Positive kernels for the spin-½ chain with Ising couplings (1/r)(3/4)^(r − 1) and a transverse field

Each site n ∈ ℤ has a spin Sₙ of length ½ (ħ = 1), and

H = Σₙ Σᵣ J(r) SˣₙSˣₙ₊ᵣ + Σₙ [−0.5 Sᶻₙ],

with J(r) = (1/r)(3/4)^(r − 1) for every r ≥ 1. Bound the ground-state energy per site, e, with no cut-off on the range.

Bounds are rounded outwards (lower ones down, upper ones up), and each term of a lower bound, such as the self-energy, is rounded down. Gaps and percentages come from the printed numbers.

For a block of ℓ adjacent spins with total spin T, let Q(ℓ) = (Tˣ)² ≥ 0. Summed over positions, it holds each pair at distance r < ℓ with weight 2(ℓ − r), and each (Sˣₙ)² with weight ℓ. Since J = 1, 3/8, 3/16, 27/256, 81/1280, 81/2048, … is convex, the numbers a(ℓ) = [J(ℓ − 1) − 2J(ℓ) + J(ℓ + 1)]/2 are positive: a(4) = 51/2560, a(5) ≈ 0.00923, a(6) ≈ 0.00480, a(7) ≈ 0.00269, …. Per site, the sum of a(ℓ)Q(ℓ) over ℓ ≥ 4 is ½G(0) (Sˣₙ)² + Σᵣ G(r) SˣₙSˣₙ₊ᵣ, where G equals J for r ≥ 3 and continues inwards along a straight line, G(2) = 69/256, G(1) = 45/128 and G(0) = 111/256. G is called a positive kernel because this operator is nonnegative. Odd blocks have half-integer spin and Q ≥ 1/4, so it is even at least (1/4)[a(5) + a(7) + …] ≥ 0.0034.

Taking that operator out of H leaves J − G = 83/128 at r = 1 and 27/256 at r = 2, the short-range terms, and the self-energy −(111/512) (Sˣₙ)² = −111/2048. Apart from that constant, this is the sum of the translates of

K = (83/256) (Sˣ₁Sˣ₂ + Sˣ₂Sˣ₃) + (27/256) Sˣ₁Sˣ₃ − (1/6) (Sᶻ₁ + Sᶻ₂ + Sᶻ₃),

and so at least K's lowest level per site. The sectors of K begin at −0.2836 for even parity of the number of steps down from all spins up and −0.194 for odd. So e ≥ −0.2836 − 0.0542 + 0.0034 = −0.3344.

A matrix-product state of bond dimension 24, with blocks of over 49 spins bounded piecewise by Cauchy–Schwarz, gives e ≤ −0.2983. It has ⟨Q(4)⟩ = 0.53, ⟨Q(5)⟩ = 0.63, ⟨Q(6)⟩ = 0.73, ⟨Q(7)⟩ = 0.83 and ⟨Q(12)⟩ = 1.31. Its Σ a(ℓ)[⟨Q(ℓ)⟩ − min Q(ℓ)] over 4 ≤ ℓ ≤ 49 is 0.0235, which is 65% of the gap from −0.2983 down to −0.3344.

Using only blocks with ℓ ≥ 6 gives G(0), …, G(4) ≈ 0.1819, 0.1582, 0.1345, 0.1107, 0.0870, so J − G ≈ 0.8418, 0.2405, 0.0768, 0.0185. Sharing each remaining term unevenly among its copies on five spins gives

K = 0.16 Sˣ₁Sˣ₂ + 0.2609 Sˣ₂Sˣ₃ + 0.2609 Sˣ₃Sˣ₄ + 0.16 Sˣ₄Sˣ₅ + 0.08 Sˣ₁Sˣ₃ + 0.0805 Sˣ₂Sˣ₄ + 0.08 Sˣ₃Sˣ₅ + 0.0384 Sˣ₁Sˣ₄ + 0.0384 Sˣ₂Sˣ₅ + 0.0185 Sˣ₁Sˣ₅ − 0.2 Sᶻ₂ − 0.1 Sᶻ₃ − 0.2 Sᶻ₄.

The sectors of K begin at −0.2875 for even parity and −0.2875 for odd. So e ≥ −0.2875 − 0.0228 (self-energy) + 0.0010 (odd blocks) − 0.0001 (rounding of the couplings) = −0.3094.

Below, couplings that fit in a cluster are bounded by minimizing over density matrices with equal left and right marginals. The longer ones are each set to their least value, −0.25 J(r), or absorbed in a kernel that equals J at those distances. It is the straight line, or an optimized one that may hold any squares of weighted sums of 25 adjacent spins and reweight the odd blocks. A gap is the distance to −0.2983 as a fraction of |e| ≈ 0.2983.

spins | ΣJ beyond the cluster | bond by bond | gap | straight line | gap | optimized | gap | its time
3 | 0.47 | −0.432 | 45% | −0.326 | 9.3% | −0.321 | 7.6% | 0.1 s
4 | 0.29 | −0.383 | 28% | −0.315 | 5.6% | −0.313 | 4.9% | 0.1 s
5 | 0.18 | −0.350 | 17% | −0.309 | 3.6% | −0.3064 | 2.7% | 0.1 s
6 | 0.12 | −0.333 | 12% | −0.3051 | 2.3% | −0.3038 | 1.8% | 0.2 s
7 | 0.078 | −0.321 | 7.6% | −0.3031 | 1.6% | −0.3018 | 1.2% | 0.8 s

Altogether −0.3018 ≤ e ≤ −0.2983. The lower bound comes from the table's optimized entry for seven spins, by a separate certificate that is not printed. On seven spins the optimized kernel leaves a gap of 0.0035, 6.5 times smaller than the 0.0227 from bounding far bonds one by one. The kernels there, and the uncertified means of SˣₙSˣₙ₊ᵣ, are:

r | J | straight-line G | optimized G | mean with the optimized G | in the trial state
0 | – | 0.087 | 0.053 | – | –
1 | 1.0 | 0.078 | 0.042 | −0.089 | −0.092
2 | 0.38 | 0.069 | 0.030 | 0.024 | 0.029
3 | 0.19 | 0.060 | 0.024 | −0.009 | −0.016
4 | 0.11 | 0.052 | 0.022 | −0.009 | 0.006
5 | 0.063 | 0.043 | 0.023 | 0.024 | −0.004
6 | 0.040 | 0.034 | 0.028 | −0.089 | 0.001